Pairing of 17 active neutrons in the orbits below ²⁰⁸Pb: quasi-spin bounds

Above a frozen core, the model keeps four levels (i13/2, p3/2, f5/2, p1/2) at ε = 0, 0.7, 1, 1.6 MeV, with room for 7, 2, 3, 1 time-reversed pairs. Of the 17 neutrons, one in f5/2 stays unpaired (seniority 1), and its fixed energy 1 is left out. With p_j pairs in level j, and S₊ = Σ S_j₊ creating a pair in any state,
H = 1.4 p₂ + 2 p₃ + 3.2 p₄ − G S₊S₋, G = 0.6 MeV.
Bound the lowest energy E in this sector.

Bounds are rounded outwards (lower ones down, upper ones up), and the terms that go into them to the safe side. Gaps come from the printed numbers, unless stated otherwise.

Blocking leaves Ω = 7, 2, 2, 1 places for 8 pairs. The levels are quasi-spins 7/2, 1, 1, 1/2, with S_j₊S_j₋ = p_j(Ω_j − p_j + 1). The Fermi sea p = (7, 1, 0, 0) gives E ≤ 1.4 − 0.6·(7·1 + 1·2) = −4. The total quasi-spin is ≤ 6, so its Casimir gives S₊S₋ ≤ 8·5 = 40 and E ≥ 1.4 − 0.6·40 = −22.6. The state φ that attains 40 fills each level to 2/3, and has energy (2/3)·10 − 24 ≤ −17.33.

Cauchy–Schwarz. Here the hole ordering S₊S₋ = S₋S₊ + 4 does better. With weights w = 0.42, 0.21, 0.22, 0.15 of sum 1, S₋S₊ ≤ Σ S_j₋S_j₊/w_j, so H ≥ Σ f_j(p_j) − 2.4 with convex f_j:
f₁ = −(0.6/0.42)(p + 1)(7 − p), increments −7.14, −4.29, −1.43, 1.43, 4.29, 7.14, 10.00
f₂ = 1.4 p − (0.6/0.21)(p + 1)(2 − p), increments 1.40, 7.11
f₃ = 2 p − (0.6/0.22)(p + 1)(2 − p), increments 2.00, 7.45
f₄ = 3.2 p − (0.6/0.15)(p + 1)(1 − p), increments 7.20
The 8 smallest increments end at 7.11 (next: 7.14) and give p = (5, 2, 1, 0), so E ≥ −17.143 + 2.8 − 3.455 − 4 − 2.4 ≥ −24.20.

Schur complement. The state φ draws 8 of 12 places without replacement, so its energy variance is (8·4/11)·[22.16/12 − (10/12)²] ≤ 3.352. Orthogonal to φ the quasi-spin is ≤ 5, so S₊S₋ ≤ 7·4 and H ≥ 1.4 − 0.6·28 = −15.4. With φ's energy rounded down, the lower root of (−17.334 − E)(−15.4 − E) = 3.352 gives E ≥ −18.44.

Two-level pieces. Write H as a sum of three pieces, each with one step of the spectrum and a share of G, so that E is at least the sum of their minima. With q pairs above level k, a piece is tridiagonal in q, for two quasi-spins that Perron–Frobenius makes maximal.
k | piece | quasi-spins | q | lowest ≥
1 | 1.4 q − 0.312 S₊S₋ | 7/2, 5/2 | 1 to 5 | −8.192
2 | 0.6 q − 0.126 S₊S₋ | 9/2, 3/2 | 0 to 3 | −3.979
3 | 1.2 q − 0.162 S₊S₋ | 11/2, 1/2 | 0 to 1 | −5.866
Piece 1 has diagonal (−2.344, −3.44, −3.288, −1.888, 0.76) and off-diagonal −0.312·(√56, √108, √120, √80). Shifted by 8.192, its pivots are 5.85, 3.82, 2.15, 0.875, 0.055 > 0.
Piece 2 has diagonal (−2.016, −2.424, −2.328, −1.728) and off-diagonal −0.126·(√48, √84, √72). Shifted by 3.979, its pivots are 1.96, 1.17, 0.508, 0.0011 > 0.
Piece 3 has diagonal (−5.184, −4.632) and off-diagonal −0.162·(√32). Shifted by 5.866, its pivots are 0.682, 0.0026 > 0.
Summing all three, E ≥ −18.037.

Barta. No off-diagonal element of H is positive, so E is at least the least local energy Hψ/ψ of any ψ > 0. With the amplitude Π x_j^p_j on each placement of the 8 pairs, Hψ/ψ = Σ 2ε_j p_j − G[8 + (Σ p_j/x_j)(Σ (Ω_j − p_j) x_j)]. For x = 1, 0.832, 0.755, 0.622, the five lowest of the 17 fillings p and the highest are
(7, 0, 0, 1): 3.2 − 0.6·(8 + 8.6078·3.174) ≥ −17.993
(7, 0, 1, 0): 2 − 0.6·(8 + 8.32451·3.041) ≥ −17.989
(7, 1, 0, 0): 1.4 − 0.6·(8 + 8.202·2.964) ≥ −17.987
(3, 2, 2, 1): 10 − 0.6·(8 + 9.6606·4) ≥ −17.986
(5, 0, 2, 1): 7.2 − 0.6·(8 + 9.25673·3.664) ≥ −17.950
(4, 2, 2, 0): 6.8 − 0.6·(8 + 9.0529·3.622) ≥ −17.674
So E ≥ −17.993.

The projected BCS state (S₁₊ + 0.82 S₂₊ + 0.75 S₃₊ + 0.63 S₄₊)⁸|blocked⟩/8! has a squared norm of about 84.3, the t⁸ coefficient of (1 + t)⁷ (1 + 0.6724 t)² (1 + 0.5625 t)² (1 + 0.3969 t). It has ⟨p⟩ ≈ 5.08, 1.26, 1.17, 0.489 and, from unrounded values, Σ 2ε_j⟨p_j⟩ ≤ 5.67243 and ⟨S₊S₋⟩ ≥ 39.15058, so E ≤ 5.67243 − 0.6·39.15058 ≤ −17.8179. Barta's least and greatest local energies Hψ/ψ for a converged ψ > 0 (17 components, 10 ms) give −17.8183 ≤ E ≤ −17.8182, with ⟨p⟩ ≈ 5.07, 1.26, 1.17, 0.489. That upper bound is a gain of 13.8182 MeV on the sea, of which this projected state misses 0.0022%.

The column G = 0.6 gives the gap from each lower bound above to −17.8182, as a share of that gain. The other two use their own gains, and retuned, unrounded bounds.
method | G = 0.15 | G = 0.6 | G = 2.4 | time
Casimir | 258% | 35% | 7.4% | <1 ms
Cauchy–Schwarz | 131% | 46% | 29% | 40 ms
Schur | 180% | 4.5% | 0.034% | <1 ms
two-level pieces | 33% | 1.6% | 0.074% | 30 ms
Barta | 30% | 1.3% | 0.054% | 30 ms